A dodecomino in the magnetic field B = 2

· ■ ■ · · ·
· ■ ■ ■ ■ ■
■ ■ ■ ■ ■ ·

These unit squares have the origin at the picture's lower left corner. Bound the lowest eigenvalue λ₁ of the continuum (−i∇ − A)², with curl A = B and hard walls.

Bounds, including that on |A|, are rounded outwards (lower ones down, upper ones up). Percentages come from the printed bounds.

The flux is 2×12/2π = 3.82 quanta. Take A = B(−0.7y + 0.9, 0.3x − 0.7).

hull corner | A/B | squared
(6, 1) | (0.2, 1.1) | 1.25
(6, 2) | (−0.5, 1.1) | 1.46
(3, 3) | (−1.2, 0.2) | 1.48
(1, 3) | (−1.2, −0.4) | 1.6
(0, 1) | (0.2, −0.7) | 0.53
(0, 0) | (0.9, −0.7) | 1.3
(5, 0) | (0.9, 0.8) | 1.45

So |A| ≤ 1.27B, and by the triangle inequality no √λₙ moves faster than 1.27 per unit of B. If the bound so carried for level n exceeds Ritz value n − 1, Lehmann–Goerisch restores tight lower bounds below n. Each step thus spends at least one level. At B = 0, where Lehmann–Goerisch starts the chain from Liu's bound on a higher level, 2.5009 ≤ λ₁ ≤ 2.5011. Each row carries one bound to the next field, checks it against the Ritz value below it, and encloses λ₁ there.

at the old B | new B | carried bound | Ritz | λ₁
λ₂₇ ≥ 38.16 | 0.12 | (√38.16 − 0.1524)² ≥ 36.30 | λ₂₆ ≤ 35.60 | 2.502 to 2.503
λ₂₆ ≥ 35.27 | 0.14 | (√35.27 − 0.0254)² ≥ 34.96 | λ₂₅ ≤ 34.44 | 2.503 to 2.504
λ₂₅ ≥ 34.13 | 0.22 | (√34.13 − 0.1016)² ≥ 32.95 | λ₂₄ ≤ 32.64 | 2.506 to 2.508
λ₂₃ ≥ 31.87 | 0.3 | (√31.87 − 0.1016)² ≥ 30.73 | λ₂₂ ≤ 30.13 | 2.512 to 2.513
λ₂₂ ≥ 29.90 | 0.36 | (√29.90 − 0.0762)² ≥ 29.07 | λ₂₁ ≤ 28.69 | 2.517 to 2.518
λ₂₁ ≥ 28.51 | 0.38 | (√28.51 − 0.0254)² ≥ 28.23 | λ₂₀ ≤ 27.84 | 2.519 to 2.520
λ₁₉ ≥ 27.13 | 0.5 | (√27.13 − 0.1524)² ≥ 25.56 | λ₁₈ ≤ 25.16 | 2.532 to 2.533
λ₁₈ ≥ 25.04 | 0.58 | (√25.04 − 0.1016)² ≥ 24.03 | λ₁₇ ≤ 23.92 | 2.543 to 2.544
λ₁₆ ≥ 23.09 | 0.64 | (√23.09 − 0.0762)² ≥ 22.36 | λ₁₅ ≤ 22.09 | 2.552 to 2.553
λ₁₅ ≥ 21.94 | 0.74 | (√21.94 − 0.127)² ≥ 20.76 | λ₁₄ ≤ 20.52 | 2.569 to 2.570
λ₁₄ ≥ 20.47 | 0.82 | (√20.47 − 0.1016)² ≥ 19.56 | λ₁₃ ≤ 19.40 | 2.585 to 2.586
λ₁₃ ≥ 19.33 | 0.98 | (√19.33 − 0.2032)² ≥ 17.58 | λ₁₂ ≤ 17.51 | 2.621 to 2.622
λ₁₂ ≥ 17.42 | 1.06 | (√17.42 − 0.1016)² ≥ 16.58 | λ₁₁ ≤ 16.49 | 2.641 to 2.642
λ₁₁ ≥ 16.40 | 1.18 | (√16.40 − 0.1524)² ≥ 15.18 | λ₁₀ ≤ 15.08 | 2.674 to 2.675
λ₁₀ ≥ 15.04 | 1.3 | (√15.04 − 0.1524)² ≥ 13.88 | λ₉ ≤ 13.74 | 2.711 to 2.712
λ₉ ≥ 13.69 | 1.38 | (√13.69 − 0.1016)² ≥ 12.94 | λ₈ ≤ 12.81 | 2.737 to 2.738
λ₈ ≥ 12.75 | 1.48 | (√12.75 − 0.127)² ≥ 11.85 | λ₇ ≤ 11.74 | 2.772 to 2.773
λ₇ ≥ 11.68 | 1.62 | (√11.68 − 0.1778)² ≥ 10.49 | λ₆ ≤ 10.41 | 2.825 to 2.826
λ₆ ≥ 10.32 | 1.66 | (√10.32 − 0.0508)² ≥ 9.996 | λ₅ ≤ 9.857 | 2.841 to 2.842
λ₅ ≥ 9.793 | 1.94 | (√9.793 − 0.3556)² ≥ 7.693 | λ₄ ≤ 7.564 | 2.962 to 2.963
λ₄ ≥ 7.535 | 2 | (√7.535 − 0.0762)² ≥ 7.122 | λ₃ ≤ 5.806 | 2.99012 to 2.99041

After 21 steps with 1426 quintic functions (7.7 s), 2.99012 ≤ λ₁ ≤ 2.99041, a width of 0.059% of the magnetic shift, which is about 2.99041 − 2.5009 = 0.48951. Also 4.220 ≤ λ₂ ≤ 4.221 and 5.803 ≤ λ₃ ≤ 5.806. The Landau bound λ₁ ≥ B reaches 67% of λ₁, and the diamagnetic bound, which is the field-free 2.5009, reaches 84%. Uncertified, the field-free state has the position covariance C ≈ [0.500, −0.087; −0.087, 0.245], so its shift B² det C/tr C ≈ 0.617 in the best linear gauge is 1.26 times the true one.